Sums of squares for a spin-½ chain with XIZ and XX terms

Each site n ∈ ℤ has a spin ½, with Pauli matrices Xₙ, Yₙ, Zₙ, and

H = Σₙ [−XₙZₙ₊₂ − 0.5 XₙXₙ₊₁].

Bound the ground-state energy per site, e, by writing H as a constant plus squares.

Bounds are rounded outwards (lower ones down, upper ones up), but values after ≈ are rounded to the nearest. Gaps come from the printed numbers.

Term by term, e ≥ −1.5. Anticommuting terms do better: (−X₁Z₃ − 0.5X₂X₃)² = 1.25, so e ≥ −√1.25 ≥ −1.119.

A square A†A has a nonnegative mean, and a Pauli string's lies in [−1, 1]. Write ≃ for equality once summed over translates.
A = 6 − 2iY₄ − 3X₃X₄ − 4X₁Z₃ − 2X₃Z₅ has A†A = 69 − 36X₃X₄ − 12X₃Z₄ + 12X₄Z₅ − 48X₁Z₃ − 24X₃Z₅ ≃ 69 − 36X₁X₂ − 72X₁Z₃.
The summand of H is then ≃ (1/72) A†A − 23/24, so e ≥ −23/24 ≈ −0.9583.

Matrix-product states of bond dimension χ give e ≤ −0.835 (χ = 2) and −0.861 (χ = 4 to 32). The best product state found has −0.8090, which puts the correlation energy at about 0.0520. Gaps to −0.861 below are fractions of that.

A semidefinite program finds the best squares built from all strings, of limited length, in a window of sites, with leftover terms of H bounded by their size:

most factors | most sites spanned | window | strings | e ≥ | gap | time
1 | 1 | 4 | 13 | −1.368 | 975% | 0.02 s
1 | 1 | 12 | 37 | −1.368 | 975% | 0.03 s
2 | 2 | 4 | 40 | −1.068 | 398% | 0.02 s
2 | 2 | 10 | 112 | −1.059 | 381% | 0.1 s
2 | 3 | 6 | 100 | −0.896 | 67% | 0.1 s
3 | 3 | 4 | 112 | −1.068 | 398% | 0.06 s
3 | 3 | 6 | 208 | −0.881 | 38% | 0.5 s
2 | 3 | 10 | 184 | −0.893 | 62% | 0.5 s
3 | 3 | 8 | 304 | −0.875 | 27% | 3 s
3 | 4 | 6 | 397 | −0.874 | 25% | 2 s

So −0.874 ≤ e ≤ −0.861. The lower bound comes from the row (3, 4, 6), by a separate certificate that is not printed.

uncertified mean | best row's optimum | trial state
XₙZₙ₊₂ | 0.587 | 0.547
XₙXₙ₊₁ | 0.573 | 0.628